Ground state of a quantum tree with five Dirichlet ends

The wires are AB, AD, BC, DE, DF, FG, AO, BO, EO, EO, FO of length 1. On each, the Hamiltonian is −d²/dx². At an end marked O, ψ = 0. At the vertices A to G, ψ is continuous and its outgoing slopes add up to zero. Bound the lowest level λ₁.

Bounds are rounded outwards (lower ones down, upper ones up), and the tabulated energies are rounded up. Gaps come from the printed bounds.

The total length is 11, and cutting BC or FG would isolate a part from O, so rearrangement onto an interval with one free end gives λ₁ ≥ π²/484 ≥ 0.0203.

The torsion function w solves −w″ = 1. Its vertex values, named after the vertices, obey Σ(own − neighbour's)/ℓ = Σℓ/2, summed over a vertex's wires, of lengths ℓ:

6A − 2B − 2D = 3
−2A + 6B − 2C = 3
−2B + 2C = 1
−2A + 6D − 2E − 2F = 3
−2D + 6E = 3
−2D + 6F − 2G = 3
−2F + 2G = 1

So (A, B, C, D, E, F, G) = (202, 207, 260, 240, 133, 226, 279)/106.

wire | ℓ | w, with x from the first end | maximum | ∫w | ∫w²
AB | 1 | 101/53 + 29x/53 − x²/2 | 2.055 at x = 29/53 | 2.013 | 4.052
AD | 1 | 101/53 + 91x/106 − x²/2 | 2.274 at x = 91/106 | 2.168 | 4.713
BC | 1 | 207/106 + x − x²/2 | 2.453 at C | 2.286 | 5.249
DE | 1 | 120/53 − 27x/53 − x²/2 | 2.264 at D | 1.843 | 3.482
DF | 1 | 120/53 + 39x/106 − x²/2 | 2.332 at x = 39/106 | 2.281 | 5.208
FG | 1 | 113/53 + x − x²/2 | 2.632 at G | 2.465 | 6.100
AO | 1 | 101/53 − 149x/106 − x²/2 | 1.906 at A | 1.036 | 1.378
BO | 1 | 207/106 − 77x/53 − x²/2 | 1.953 at B | 1.060 | 1.442
EO | 1 | 133/106 − 40x/53 − x²/2 | 1.255 at E | 0.711 | 0.638
EO | 1 | 133/106 − 40x/53 − x²/2 | 1.255 at E | 0.711 | 0.638
FO | 1 | 113/53 − 173x/106 − x²/2 | 2.132 at F | 1.149 | 1.701

For a positive function, the least value of −w″/w is a lower bound (Barta), so λ₁ ≥ 1/max w ≥ 0.3799. As a trial state, w gives λ₁ ≤ ∫w/∫w² ≈ 17.723/34.601, at most 0.5123.

Grounding one more vertex (ψ = 0 there) gives a lowest level of at most λ₂. The new torsion function peaks at 57/26 for A, 27/11 for B, 2.547 for C, 2 for D, 7/3 for E, 77/34 for F and 2.362 for G. With D grounded it has A = 1, B = 3/2, C = 2, E = 1/2, F = 1, G = 3/2 and peaks at C, so Barta gives λ₂ ≥ 0.500.

With more digits, the energy of w is 17.7233/34.6011 ≈ 0.51222, and its variance is 11/34.6011 − 0.51222² ≈ 0.05554. Temple's inequality needs λ₂ above that energy, so 0.5 is of no use with w. Each further step solves −v″ = w and replaces w by v. The table gives its energy and variance, and Temple's bound both with λ₂ ≥ 0.5 and with λ₂ ≥ 0.762, which an exact count of levels proves.

step | upper | variance | lower, with 0.5 | with 0.762 | smaller gap/upper | time so far
1 | 0.5123 | 0.05554 | no bound | 0.2898 | 43% | <1 ms
2 | 0.50138 | 0.00091 | no bound | 0.4978 | 0.71% | 2 ms
3 | 0.50066 | 9.5×10⁻⁵ | no bound | 0.50029 | 0.074% | 3 ms
4 | 0.5005382 | 1.9×10⁻⁵ | no bound | 0.500465 | 0.015% | 5 ms